The occupation of 9b₂ in barrelene from energy bounds alone

Barrelene, C₈H₈, has the SMILES C1=CC2C=CC1C=C2, whose order numbers its heavy atoms. The conformer taken has these (x, y, z) in Å and their images under x → −x and y → −y: C1 (1.23, 0.67, −0.71), C3 (0, −1.27, 0), C7 (0, 0.67, 1.42), H on C1 (1.99, 1.30, −1.15), H on C3 (0, −2.36, 0), H on C7 (0, 1.30, 2.30). Ĥ is the Coulomb Hamiltonian of 2 electrons (54 more are frozen) in 21 orbitals: 6b₁² of Hartree–Fock (RHF) in 6-31G, and the 20 virtual combinations closest to the STO-3G space. Its rounded integrals define a finite-basis problem, not the continuum one. Energies are in mEh, with totals counted from E(RHF) = −307.392 Eh. The lowest Fock levels are 6b₁ −295, 9b₂ 261, 4a₂ 261, 5a₂ 338 and 12a₁ 526 (46% on H). Percentages are uncertified weights of orbitals on atoms (all H together) and, below, of vectors in excitations i → a of the RHF determinant (only the largest are listed).

ψ is the lowest of 72 ¹A₁ states (in C₂v), and A is the occupation of 9b₂, the number of electrons in that orbital. Operators are projected on these states. Enclose ⟨A⟩ in ψ from the concavity of the lowest energy of Ĥ + λA, using a sharp floor under the second level and these trial states, found anew at each λ in fixed orbitals: Ritz vectors in the Hartree–Fock determinant's Krylov spaces. Bounds are rounded outwards. Widths are taken from the printed bounds; other table entries, intermediate steps and diagnostics use unrounded values.

As exceptions, the worked example's bounds on ⟨A⟩, its δ, each λ* and ratios quoted in the text come from the printed numbers. The Ritz bound U is rounded up, and Temple's L down.

The RHF value is 0. A's spectrum lies between A₋ = 0 and A₊ = 2. With ψ as a trial state, the lowest ¹A₁ level of Ĥ + λA obeys E₀(λ) ≤ E₀(0) + λ⟨A⟩. So ⟨A⟩ is enclosed by a Ritz bound U ≥ E₀(0) and Temple's L = E − σ²/(β − E) ≤ E₀(±λ), where E and σ are a trial state's mean energy and spread. β is the second level (at λ = 0, 30% 6b₁² → 9b₂²) rounded down, and is proved by an untimed Cholesky factorization after lifting the lowest state. λ is in mEh.

Krylov 4 (4 functions) has U = −9.2171. At λ = 50, L = −8.97351 − 2.6963²/(570 + 8.97351) ≈ −8.9861, so ⟨A⟩ ≥ (−8.9861 + 9.2171)/50 ≈ 0.0046. At λ = −20, L = −9.33378 − 3.7317²/(541 + 9.33378) ≈ −9.3591, so ⟨A⟩ ≤ (−9.2171 + 9.3591)/20 ≈ 0.0071.
λ | E | σ | β | L | ⟨A⟩
−100 | −9.9739 | 8.11 | 412 | −10.1298 | ≤ 0.0092
−50 | −9.5358 | 4.97 | 497 | −9.5847 | ≤ 0.0074
−20 | −9.3338 | 3.73 | 541 | −9.3591 | ≤ 0.0071
−10 | −9.2739 | 3.42 | 552 | −9.2948 | ≤ 0.0078
−5 | −9.2451 | 3.29 | 557 | −9.2643 | ≤ 0.0095
0 | −9.2171 | 3.17 | 560 | −9.2349 | –
10 | −9.1633 | 2.97 | 565 | −9.1788 | ≥ 0.0038
20 | −9.1123 | 2.83 | 567 | −9.1262 | ≥ 0.0045
50 | −8.9735 | 2.70 | 570 | −8.9861 | ≥ 0.0046
100 | −8.7828 | 3.02 | 571 | −8.7985 | ≥ 0.0041
200 | −8.5102 | 3.38 | 572 | −8.5299 | ≥ 0.0034

Summed over excited states, the uncertified curvature −E₀″(0) is χ = 2×0.0585²/570 (30% 6b₁² → 9b₂²) + 2×0.0340²/594 (73% 6b₁ → 7b₁) + 2×0.0610²/605 (34% 6b₁² → 4a₂²) + 2×0.0330²/893 (54% 6b₁² → 5a₂²) + … ≈ 3.44×10⁻⁵. If the uncertainty δ = U − L(0) = 0.0178 and χ stayed constant, ±λ would give a width of 2δ/λ + χλ, which is least, 0.0022, at λ* = √(0.0356/(3.44×10⁻⁵)) ≈ 32. Of the actual 0.0025, rounding aside, about 45% comes from curvature, 28% from the error of U and the rest from the errors of L. Upper bounds E cannot replace L: doing so at λ = ±5 would claim [0.005450, 0.005597], and miss the true 0.005670.

For each trial space, trying round λ in a range set by λ*, the excitation gap and A's spread, and with the width in units of 0.00567, the distance from RHF's 0 to the uncertified true 0.00567:
trial | dimension | ms each | δ | λ* | best λ tried | lower | upper | width
RHF | 1 | <0.1 | 17 | 990 | 2000, −200 | A₋ | 0.21 | 37
Krylov 2 | 2 | 0.2 | 1.8 | 320 | 500, −100 | A₋ | 0.036 | 6.3
Krylov 4 | 4 | 0.3 | 0.018 | 32 | 50, −20 | 0.0046 | 0.0071 | 0.44
Krylov 6 | 6 | 0.4 | 0.00036 | 4.6 | ±5 | 0.00551 | 0.00584 | 0.058

From Krylov 4 to Krylov 6, δ shrinks 50-fold and the width 7.6-fold. The largest changes of occupation from RHF are 6b₁ −0.019, 9b₂ +0.006, 4a₂ +0.006 and 5a₂ +0.007 (uncertified).